Lower bounds from spin-reflection positivity for a C₁₂H₁₂ non-Kekulé diradical with one hexagon in the Pariser–Parr–Pople model

The molecule is C₁₂H₁₂, with the SMILES [CH2]C(=C)c1cc(C=C)ccc1[CH2]. Its 12 carbons, numbered in that order, have one π orbital each, and the 12 bonds are 1–2–3, 4–5–6–7–8, 9–10–11–12, 2–4, 4–11 and 6–9. The Hamiltonian is H = −t Σ hᵢⱼ + U Σ nᵢ↑nᵢ↓ + Σ Vᵢⱼ(nᵢ − 1)(nⱼ − 1), where hᵢⱼ = Σσ (c†ᵢσ cⱼσ + h.c.) hops along a bond. Here t = 2.4 eV and U = 11.26 eV. The geometry is idealized as flat, with bonds of 1.4 Å, regular rings, radial bonds from the rings and 120° angles in the chains; 1–2–4–5 and 5–6–7–8 are trans. The last sum has each pair of atoms once. At r Å apart, Vᵢⱼ is Ohno's form U/√(1 + (Ur/14.4)²) rounded to 0.01 eV, which at the shortest distances gives 7.59 eV at 1.40 Å, 5.25 eV at 2.425 Å and 4.68 eV at 2.80 Å.

E(M) is the lowest energy of this finite lattice model with 12 π electrons and Sᶻ = M, that is, with total spin at least M. We certify these energies and the spin gap.

Bounds are rounded outwards (lower ones down, upper ones up), unless marked ≈. Differences and percentages come from the printed numbers, and errors marked < are rounded up.

Atoms 1, 3, 4, 6, 8, 10 and 12 form one sublattice, against five in the other, and we start from half the difference, M = 1. Exchange particles and holes for the down spins, with a sign on one sublattice. A state becomes a 792×792 matrix W, indexed by the occupations a of seven up electrons and b of seven down holes. H acts as L(W) = TW + WT + D∘W, where T is the spinless hopping, ∘ multiplies entries, and D(a, b) = ½Σᵢⱼ Vᵢⱼ(aᵢ − bᵢ)(aⱼ − bⱼ) with Vᵢᵢ = 11.26 eV. Moving one electron from atom 1 to 2 costs D = 11.26 − 7.59 = 3.67 eV. The matrix V has no eigenvalue below 1.63 eV, so the cross term −a·Vb is minus a Gram matrix.

Replacing a Hermitian W by |W| can't raise that term and changes no other, so some lowest state has W₀ ⪰ 0 (Lieb). If W ≻ 0 and L(W) ⪰ eW, then E(1) tr(W₀W) = tr(W₀L(W)) ≥ e tr(W₀W). This matrix form of Barta's bound needs only 792×792 factorizations for 627,264 amplitudes. The Hückel levels are ±5.560, ±4.222, ±3.526, ±2.053, ±1.932 and 0 (twice) eV. W = 1 has L(W) = 2T, so the lowest seven give e ≈ 2×(−17.293) = −34.586 eV. The best determinant found gives −23.45803 eV and a converged Lanczos vector −24.83864 eV. Errors below are measured from the latter, as shares of the correlation energy between the two, 1.38061 eV.

The matrix exp(−βT) is a projected spin-density-wave state, and multiplying its entries by exp(−gD), a Jastrow factor, keeps it positive (β and g are in 1/eV). With tr W² = 1 and δ = 10⁻⁷ added to the diagonal, the largest e and the Rayleigh quotient bracket E(1) (a dash is below −100):

β | g = 0 | g = 0.02 | g = 0.05 | g = 0.07 | g = 0.1
0.3 | [−36, −21.9] | [−27.5, −21.6] | [−26.7, −21.0] | [−27.0, −20.4] | [−27.5, −19.5]
0.5 | [–, −23.2] | [−72, −23.4] | [−28.4, −23.5] | [−25.9, −23.4] | [−26.5, −22.9]
0.7 | [–, −23.2] | [–, −23.7] | [−42, −24.16] | [−28.0, −24.23] | [−26.7, −24.05]
1.5 | [–, −22.8] | [–, −23.5] | [−71, −24.28] | [−54, −24.54] | [−42, −24.64]
3 | [–, −22.6] | [–, −23.4] | [–, −24.19] | [–, −24.47] | [–, −24.61]
10 | [–, −22.6] | [–, −23.4] | [–, −24.19] | [–, −24.47] | [–, −24.60]

The best lower bound here, at β = 0.5 and g = 0.07, errs by 77%, and the best upper bound, at β = 1.5 and g = 0.1, by 14%. The latter state's own lower bound is worse than that of W = 1. Lanczos vectors grown from W = 1 needn't be positive, so δ is tuned for their lower bounds.

steps | least eigenvalue of W | δ | E(1) ≥ | error | E(1) ≤ | error
4 | −0.04 | 0.1 | −29.52 | 339% | −19.438 | 391%
8 | −0.01 | 0.1 | −26.37 | 111% | −23.887 | 69%
12 | −0.01 | 0.1 | −28.61 | 273% | −24.751 | 6.3%
16 | −0.001 | 0.01 | −29.30 | 323% | −24.8327 | 0.43%
24 | −4×10⁻⁴ | 0.01 | −29.85 | 363% | −24.83853 | 0.0080%
32 | −10⁻⁵ | 10⁻⁴ | −25.39 | 40% | −24.83864 | <0.0008%

After 104 Lanczos steps, W's eigenvalues begin 0.929, 0.176, 0.161, 0.134 and 0.114, and 15 of the 792 are below 10⁻⁷. With δ = 10⁻⁹ it proves −24.83866 ≤ E(1) ≤ −24.83864 eV, in 10 s. Other sectors go the same way.

M | size of W | free electrons | E(M) ≥ | E(M) ≤ | E(M) − E(M − 1)
0 | 924 | −34.586 | −24.8387 | −24.8386 | –
1 | 792 | −34.586 | −24.8387 | −24.8386 | [−0.0001, 0.0001]
2 | 495 | −30.722 | −21.9562 | −21.9561 | [2.8824, 2.8826]
3 | 220 | −26.616 | −18.8574 | −18.8573 | [3.0987, 3.0989]
4 | 66 | −19.564 | −13.6337 | −13.6336 | [5.2236, 5.2238]
5 | 12 | −11.120 | −7.4693 | −7.4692 | [6.1643, 6.1645]
6 | 1 | 0.000 | 0.0000 | 0.0000 | [7.4692, 7.4693]

So E(1) belongs to a triplet, no state lies more than 0.0001 eV below it, and the lowest state of higher spin is 2.8824 to 2.8826 eV above it, against 3.864 eV for free electrons.